Classical Heisenberg spins on the rectangular lattice, with J₁, J₂, J₄, J₅ and J₇

The infinite rectangular lattice consists of the integer points (x, y), with metric R² = x² + 2y². Each site has a classical unit vector S in three dimensions, and H = Σ J Sᵢ·Sⱼ, counting each pair once, with couplings labelled by symmetry class.

class | R² | example | pairs per site
1 | 1 | (0,0) to (1,0) | 1
2 | 2 | (0,0) to (0,1) | 1
4 | 4 | (0,0) to (2,0) | 1
5 | 6 | (0,0) to (2,1) | 2
7 | 9 | (0,0) to (1,2) | 2

Bound the ground-state energy per site, E₀, for (J₁, J₂, J₄, J₅, J₇) = (−20, 3, −4, 9, 7), (−10, −5, 2, 1, 1), (−10, −7, 6, 5, −2) and (12, −2, −2, 1, −1).

Decimal bounds are rounded outwards (lower ones down, upper ones up). The field that saturates the spins is rounded up, and gaps come from the printed bounds.

The Luttinger–Tisza method relaxes |S| = 1 on every site to ⟨|S|²⟩ = 1 on average. The energy is then a quadratic form in Fourier modes, so E₀ ≥ min λ(k), where λ is Λ = ½ Σ J e^(ik·r), summed over the separations r. Here k·r = ux + vy.
Λ = J₁ cos u + J₂ cos v + J₄ cos 2u + 2J₅ cos 2u cos v + 2J₇ cos u cos 2v

Symmetric points of the zone give:
k₁ = (0°, 0°): J₁ + J₂ + J₄ + 2J₅ + 2J₇
k₂ = (180°, 0°): J₂ + J₄ + 2J₅ − J₁ − 2J₇
k₃ = (0°, 180°): J₁ − J₂ + J₄ − 2J₅ + 2J₇
k₄ = (180°, 180°): J₄ − J₁ − J₂ − 2J₅ − 2J₇

For (−20, 3, −4, 9, 7), in terms of each class's mean C = ⟨Sᵢ·Sⱼ⟩, the energy per site is E = −20C₁ + 3C₂ − 4C₄ + 18C₅ + 14C₇ ≥ −59.
In floating point, λ = 11, 23, −31, −19 at the symmetric points. A numerical search suggests the line k = (0, q). Along it, with t = cos q, λ = 28t² + 21t − 38, which is least at t = −3/8, where it is −671/16. The least found is −41.9375, at k = (0°, 112°). A grid of N steps along each reciprocal period misses at most B(2π/N)²/8, where B sums bounds on Λ's second derivatives in those phases. With B = 199, the grids N = 8, 64, 8192 (refined only where needed, in interval arithmetic) have the least λ = −38.8492, −41.9358, −41.9375, and so prove E₀ ≥ −54.2, −42.18, −41.9376.
Coplanar spins at azimuth k·r on the site at r, with k = (0°, 112°), all at polar angle 90° (as whenever none is given), have C = (1, −0.3746066, 1, −0.3746066, −0.7193398) and E ≤ −41.9374. So −41.9376 ≤ E₀ ≤ −41.9374. Relative to the size of the upper bound, the gaps were 41% (bonds) and 0.00048% (Luttinger–Tisza, all from the grid and rounding). The lower bound used only ⟨|S|²⟩ = 1, so it holds for every mode. The uniform mode has eigenvalue 11, so at magnetization M, E ≥ −41.9376 + 52.9376M², and a field h ≥ 105.88, which adds −hM, saturates the spins.

For (−10, −5, 2, 1, 1), E = −10C₁ − 5C₂ + 2C₄ + 2C₅ + 2C₇ ≥ −21. A squared sum of the spins a, b, c, … of a cluster is never negative, and averaging it over the cluster's symmetry images constrains these means. Brackets give the classes of its pairs. Elaborate squares can do better than simple ones, but are listed only where they match the best bound from λ.
On the rectangle a (0,0), b (2,0), c (0,1), d (2,1) [ac, bd in class 2; ab, cd in 4; ad, bc in 5], ⟨|a − b − c + d|²⟩ = 4 − 4C₂ − 4C₄ + 4C₅, so L₁ = 1 − C₂ − C₄ + C₅ ≥ 0.
On the 5-site cluster a (0,−1), b (0,0), c (1,0), d (2,0), e (1,1) [bc, cd in 1; ab, ce in 2; ac, be, de in a further class 3, with R² = 3; bd in 4; ad in 5; ae in 7], ⟨|a + b − 3c + 2d + e|²⟩ = 16 − 18C₁ − 4C₂ + 4C₄ + 4C₅ + 2C₇, so L₂ = 8 − 9C₁ − 2C₂ + 2C₄ + 2C₅ + C₇ ≥ 0.
On a (−1,0), b (0,0), c (1,0), d (0,1), e (0,2) [ab, bc in 1; bd, de in 2; ad, cd in 3; ac in 4; be in a further class 6, with R² = 8; ae, ce in 7], ⟨|a − b + c − d + e|²⟩ = 5 − 4C₁ + 2C₄ + 4C₇ − 4C₃ − 2C₆ ≥ 0. On a (0,−1), b (−1,0), c (0,0), d (1,0), e (0,1) [bc, cd in 1; ac, ce in 2; ab, ad, be, de in 3; bd in 4; ae in 6], ⟨|a + b − 3c + d + e|²⟩ = 13 − 12C₁ − 12C₂ + 2C₄ + 8C₃ + 2C₆ ≥ 0. On a (1,−1), b (0,0), c (1,0), d (2,0), e (0,1), f (2,1) [bc, cd in 1; ac, be, df in 2; ab, ad, ce, cf in 3; bd, ef in 4; bf, de in 5; ae, af in 7], ⟨|2a + b − 4c + d + e + f|²⟩ = 24 − 16C₁ − 12C₂ + 4C₄ + 4C₅ + 8C₇ − 8C₃, so 6 − 4C₁ − 3C₂ + C₄ + C₅ + 2C₇ − 2C₃ ≥ 0. Adding these three with weights 1, 1 and 2 cancels C₃ and C₆ and leaves 30 − 24C₁ − 18C₂ + 6C₄ + 2C₅ + 8C₇ ≥ 0, or L₃ = 15 − 12C₁ − 9C₂ + 3C₄ + C₅ + 4C₇ ≥ 0. So E + 11 = (1/3)L₁ + (2/3)L₂ + (1/3)L₃ + (1/3)(1 − C₂) ≥ 0.
Here λ = −9, 7, −3, 13 at the symmetric points. A numerical search suggests the line k = (q, 0). Along it, with t = cos q, λ = 8t² − 8t − 9, which is least at t = 1/2, where it is −11. The least found is −11, at k = (60°, 0°).
Coplanar spins with k = (60°, 0°) have C = (1/2, 1, −1/2, −1/2, 1/2) and E = −11. So E₀ = −11. The gaps were 91% (bonds) and 0 (squares).

For (−10, −7, 6, 5, −2), E = −10C₁ − 7C₂ + 6C₄ + 10C₅ − 4C₇ ≥ −37.
On (0,0), (1,0), (2,0) [ab, bc in 1; ac in 4], L₄ = ⟨|a − b + c|²⟩ = 3 − 4C₁ + 2C₄ ≥ 0.
On (0,0), (2,0), (1,2) [ab in 4; ac, bc in 7], L₅ = ⟨|a + b − c|²⟩ = 3 + 2C₄ − 4C₇ ≥ 0. So E + 53/2 = L₁ + (5/2)L₄ + L₅ + 6(1 − C₂) + 9(1 + C₅) ≥ 0.
Here λ = −5, 23, −11, 17 at the symmetric points. A numerical search suggests the line k = (q, 0). Along it, with t = cos q, λ = 32t² − 14t − 23, which is least at t = 7/32, where it is −785/32. The least found is −24.5313, at k = (77.4°, 0°). With B = 111, the grids N = 8, 64, 8192 have the least λ = −23, −24.5133, −24.5312, and so prove E₀ ≥ −31.6, −24.65, −24.5313.
Coplanar spins with k = (77.4°, 0°) have C = (0.21814, 1, −0.90483, −0.90483, 0.21814) and E ≤ −24.5312. So −24.5313 ≤ E₀ ≤ −24.5312. The gaps were 51% (bonds), 8.0% (squares) and 0.00041% (Luttinger–Tisza, all from the grid and rounding).

For (12, −2, −2, 1, −1), E = 12C₁ − 2C₂ − 2C₄ + 2C₅ − 2C₇ ≥ −20. Better, E + 16 = 2L₁ + 12(1 + C₁) + 2(1 − C₇) ≥ 0.
Here λ = 8, −12, 8, −12 at the symmetric points. A numerical search suggests the line k = (2q, q). Along it, with t = cos q, λ = 16t⁵ − 24t⁴ − 16t³ + 48t² − 16, which is least at t = 0. The least found is −16, at k = (180°, 90°).
Coplanar spins with k = (180°, 90°) have C = (−1, 0, 1, 0, 1) and E = −16. So E₀ = −16. The gaps were 25% (bonds) and 0 (squares).